Stretching zero-point energy of 3-chlorooxetane

Consider the 5 bonds to hydrogen of 3-chlorooxetane (SMILES ClC1COC1), leaving out all other motion: 1 is C–H (1.097 Å, a = 1.96 Å⁻¹); 2 and 3 are C–H (1.105 Å, a = 1.97 Å⁻¹); 4 and 5 are C–H (1.103 Å, a = 1.96 Å⁻¹). With Δrᵢ a bond's extension and aᵢ its Morse parameter, let xᵢ = aᵢΔrᵢ ∈ ℝ, pᵢ = −i∂/∂xᵢ and yᵢ = 1 − exp(−xᵢ). Wilson's kinetic matrix and B3LYP/def2-SVP force constants, rounded and without couplings under 0.4%, give symmetric matrices g and f. In cm⁻¹, H = p·gp + y·fy, with

p·gp = 69.7(p₁² + p₄² + p₅²) + 70.4(p₂² + p₃²) − 3.6(p₂p₄ + p₃p₅),
y·fy = 35200y₁² + 33200(y₂² + y₃²) + 33900(y₄² + y₅²) + 650(y₂y₄ + y₃y₅).

Bound its lowest eigenvalue E. All claims are about this model, not about experiment.

Bounds, including any figure marked "at least", are rounded outwards (lower ones down, upper ones up); within lower bounds, ε and d·η/2 are rounded up, and the bonds' energies down, while the full N is shrunk slightly. The percentages below come from the printed numbers.

Uncoupled, each bond would be a Morse oscillator with energy √(gᵢᵢfᵢᵢ) − gᵢᵢ/4, in all 1548.9211 + 2·1511.2165 + 2·1519.7250 = 7610.8041. Since |2gᵢⱼpᵢpⱼ| ≤ ε(gᵢᵢpᵢ² + gⱼⱼpⱼ²) for ε = |gᵢⱼ|/√(gᵢᵢgⱼⱼ), and likewise for f, paying for the cross terms leaves the shares (1, 0.974, 0.974, 0.974, 0.974) of the gᵢᵢ and (1, 0.99, 0.99, 0.99, 0.99) of the fᵢᵢ. So E ≥ 1548.92 + 2·1484.1 + 2·1492.45 = 7502.02, and with one quantum in bond 2 the next level is at least 10367.38.

Completing a square with any vector field F(x) gives p·gp ≥ div F − F·g⁻¹F. Take F = N(y − η) for a matrix N with diagonal d, so that div F = Σdᵢ(1 − yᵢ), and put η = f⁻¹d/2. What remains is a quadratic form, and

E ≥ tr N − d·η/2 whenever f − Nᵀg⁻¹N ⪰ 0.

For N = diag(1566.3, 1516.3, 1516.3, 1524.6, 1524.6) that matrix has the pivots 2.07, 520, 520, 1.88, 1.88, and E ≥ 7648.1 − 85.68. The choice N = √(gf) makes the matrix vanish. Its trace is half the sum of the harmonic frequencies 3039.6, 3039.6, 3091.4, 3091.4, 3132.7, which before their rounding is at least 7697.3192. It has d = (1566.35, 1528.58, 1528.58, 1536.91, 1536.91) and η = (0.0222, 0.0228, 0.0228, 0.0224, 0.0224), whose unrounded values give d·η/2 ≤ 86.7812. A rounded version that passes the test exactly is N = [1566.34, 0, 0, 0, 0; 0, 1528.57, 0, −12.44, 0; 0, 0, 1528.57, 0, −12.44; 0, −12.1, 0, 1536.9, 0; 0, 0, −12.1, 0, 1536.9], which gives 7610.499.

From above, take the product of exp(−bᵢ(1 − mᵢ)xᵢ + bᵢyᵢ), with b = (22.47, 21.72, 21.72, 22.05, 22.05) and means ⟨y⟩ = m = (0.0222, 0.0228, 0.0228, 0.0225, 0.0225). Its energy is 3762.225 (kinetic) + 3762.395 (variances) + 86.856 (m·fm). Ritz's method multiplies it by polynomials in y. Each distance below is to the best opposite bound, 7610.545443 or 7610.545444, relative to the anharmonic correction 86.7812.

method | bound | distance | time
N diagonal | ≥ 7562.42 | 55% | 30 ms
N on bonds that meet (9 entries) | ≥ 7610.5380 | 0.0086% | 20 ms
N full (25 entries) | ≥ 7610.5380 | 0.0086% | 5 ms
degree 0 (1 function) | ≤ 7611.48 | 1.1% | 20 ms
degree 2 (21 functions) | ≤ 7610.560 | 0.017% | 40 ms
degree 4 (126 functions) | ≤ 7610.545459 | 1.8×10⁻⁵% | 40 ms
degree 6 (462 functions) | ≤ 7610.545444 | 1.2×10⁻⁶% | 50 ms

Temple's inequality, with the variance 0.001232 at degree 6 and the next level's bound 10367.38, gives E ≥ 7610.545443. That beats the full N. So 7610.545443 ≤ E ≤ 7610.545444 for 3-chlorooxetane, and the uncoupled value is too high by at least 0.25.

Forcing some entries of N to zero, and maximizing its trace again, shows what the 5 kinds of pair with the largest |NᵢⱼNⱼᵢ| are worth; the loss is the fall in the lower bound. Couplings are relative to the geometric mean of the diagonal, and the correlation of the y's is the Ritz state's.

pairs | bonds | in g | in f | correlation | loss
(2,4) (3,5) | C–H, C–H | −0.026 | 0.010 | −0.018 | 48
(4,5) | C–H, C–H | 0 | 0 | −1×10⁻¹¹ | <0.3
(1,2) (1,3) | C–H, C–H | 0 | 0 | 0.000 | <0.3
(1,4) (1,5) | C–H, C–H | 0 | 0 | 0.000 | <0.3
(2,3) | C–H, C–H | 0 | 0 | −2×10⁻¹¹ | <0.3

For other masses, recalculate the full N, and the Ritz value at degree 6 with b and m adapted to the new g. A deuteron on bond 1 makes g₁₁ = 37.6 and 7202.6604 ≤ E ≤ 7202.6678. A deuteron on bond 2 makes g₂₂ = 37.97 and 7212.3396 ≤ E ≤ 7212.3475. A deuteron on bond 4 makes g₄₄ = 37.6 and 7210.1565 ≤ E ≤ 7210.1645. In this model deuterium therefore prefers bond 1 (C–H), by at least 7.4 cm⁻¹.

Gaps and ratios use the printed bounds unless stated. Intermediate decimals and uncertified values are each rounded from full precision. The final lower bound is from Temple's inequality. The rounded N that is printed proves less.